Local energies of the spin-(3/2, ½) Ising comb with single-ion anisotropy and a field along x

Each cell n ∈ ℤ has spins aₙ and bₙ of lengths 3/2 and ½ (ħ = 1), and

H = Σₙ [−aᶻₙaᶻₙ₊₁ + 0.5 aᶻₙbᶻₙ + (aᶻₙ)² − 0.5 (aˣₙ + bˣₙ)].

Bound the ground-state energy per cell, e, by Barta's inequality with Jastrow functions.

Bounds are rounded outwards (lower ones down, upper ones and ⟨H⟩ up), but values after ≈ are rounded to the nearest. Gaps come from the printed bounds.

No off-diagonal element in the z basis is positive. The ground state is then nonnegative, so for any ψ > 0, e is an average of the local energy Hψ/ψ per cell over configurations, and at least its minimum. For spins of length s and z component m, put ψ = φ Π √binomial(2s, s + m). A step from m to m ± 1 then contributes s ∓ m in place of a square root. A pattern lists the sites in the order a₁, b₁, a₂, … and repeats. Single and double arrows are m = ±½ and ±3/2.

For φ = 1 the local energy is −0.625 on ⇑↑, −1.375 on ⇑↓, −0.875 on ↑↑, −1.125 on ↑↓ and −1 on ⇑↑⇑↓, and a search of all patterns finds nothing lower than −1.375.

For φ = Πₙ u^((aᶻₙ)²), lowering aᶻₙ multiplies φ by u^(−2aᶻₙ + 1); lowering bᶻₙ, by 1 (with the values before the move).

pattern | local energy | at u = 8/7
⇑↑ | 0.125 − 0.75u⁻² | −0.4492
⇑↓ | −0.625 − 0.75u⁻² | −1.1992
↑↑ | −0.625 − 0.25u² | −0.9515
↑↓ | −0.875 − 0.25u² | −1.2015
↑↑↑↓ | −0.75 − 0.25u² | −1.0765

Each piece of the local energy depends on at most three consecutive spins, so a configuration is a path through overlapping words, and the lowest is a cycle. The table shows a few, including the lowest from a search of them all, the pattern ↑↓, so e ≥ −471/392 ≈ −1.2015.

For φ = Πₙ u^((aᶻₙ)²) v^(2 (aᶻₙbᶻₙ + bᶻₙaᶻₙ₊₁)), lowering aᶻₙ multiplies φ by u^(−2aᶻₙ + 1) v^(−2bᶻₙ₋₁ − 2bᶻₙ); lowering bᶻₙ, by v^(−2aᶻₙ − 2aᶻₙ₊₁).

pattern | local energy | at u = 25/24, v = 15/17
⇑↑ | 0.375 − 0.75u⁻²v⁻² − 0.25v⁻⁶ | −1.0426
⇑↓ | −0.375 − 0.75u⁻²v² − 0.25v⁶ | −1.0311
↑↑ | 0.125 − 0.75v⁻² − 0.25u²v² | −1.0495
↑↓ | −0.125 − 0.75v² − 0.25u²v⁻² | −1.05734

With words of three spins, the search finds no cycle below the pattern ↑↓, so e ≥ −1.0574.

For φ = Πₙ u^((aᶻₙ)²) v^(2 aᶻₙbᶻₙ) w^(2 aᶻₙaᶻₙ₊₁) t^(2 bᶻₙaᶻₙ₊₁), lowering aᶻₙ multiplies φ by u^(−2aᶻₙ + 1) v^(−2bᶻₙ) w^(−2aᶻₙ₋₁ − 2aᶻₙ₊₁) t^(−2bᶻₙ₋₁); lowering bᶻₙ, by v^(−2aᶻₙ) t^(−2aᶻₙ₊₁).

pattern | local energy | at u = 8/11, v = 11/13, w = 11/9, t = 8/9
⇑↑ | 0.375 − 0.75u⁻²v⁻¹w⁻⁶t⁻¹ − 0.25v⁻³t⁻³ | −0.7781
⇑↓ | −0.375 − 0.75u⁻²vw⁻⁶t − 0.25v³t³ | −0.8013
↑↑ | 0.125 − 0.5v⁻¹w⁻²t⁻¹ − 0.25(v⁻¹t⁻¹ + u²vw²t) | −0.8010
↑↓ | −0.125 − 0.5vw⁻²t − 0.25(vt + u²v⁻¹w²t⁻¹) | −0.82741
⇑↑⇑↓ | −0.375(u⁻²v⁻¹w⁻⁶t + u⁻²vw⁻⁶t⁻¹) − 0.125(v⁻³t⁻³ + v³t³) | −0.7728
⇑↑⇓↑ | 4.5 − 0.375(u⁻²v⁻¹w⁶t⁻¹ + u⁻²vw⁶t) − 0.125(v⁻³t³ + v³t⁻³) | −0.6726
⇑↓⇓↑ | 4.125 − 0.75u⁻²vw⁶t⁻¹ − 0.25v³t⁻³ | −0.5902

With words of five spins, the search finds no cycle below the pattern ↑↓, so e ≥ −0.8275.

A matrix-product state of bond dimension 32 gives e ≤ −0.651. Each row below optimizes one factor for every product of z components of its type and of even degree. Distances count places in the order above. The factors printed above were simplified, so a row of the same type can do better. A gap is the distance to −0.651 as a fraction of that bound's depth below the infinite-temperature energy of 1.25.

products | factors | e ≥ | gap | some lowest patterns | ⟨H⟩ in ψ | time
one site | 1 | −1.201 | 29% | ⇑↓, ↑↓ | −0.012 | 0.01 s
pairs, distance ≤ 1 | 3 | −1.051 | 21% | ⇑↑, ⇑↓, ↑↓ | −0.222 | 0.01 s
pairs, distance ≤ 2 | 5 | −0.807 | 8.2% | ⇑↓, ↑↓, ⇑↑⇑↓ | −0.611 | 0.02 s
pairs, distance ≤ 3 | 7 | −0.807 | 8.2% | ⇑↓, ↑↓, ⇑↑⇑↓ | −0.613 | 0.03 s
pairs, distance ≤ 4 | 9 | −0.784 | 7.0% | ⇑↓, ↑↓, ⇑↓⇑↓⇓↓ | not computed | 0.3 s
degree ≤ 4, distance ≤ 2 | 13 | −0.729 | 4.1% | ⇑↓, ↑↓, ↓↓ | −0.626 | 0.09 s
degree ≤ 4, distance ≤ 3 | 25 | −0.726 | 3.9% | ⇑↓, ↑↓, ↓↓ | −0.628 | 0.9 s

So local energies and that state give −0.726 ≤ e ≤ −0.651. The lower bound comes from the optimized factors of the row “degree ≤ 4, distance ≤ 3”, by a separate certificate that is not printed. For comparison, locally translation-invariant density matrices on five spins give e ≥ −0.719 (0.2 s). Altogether, with those density matrices, −0.719 ≤ e ≤ −0.651.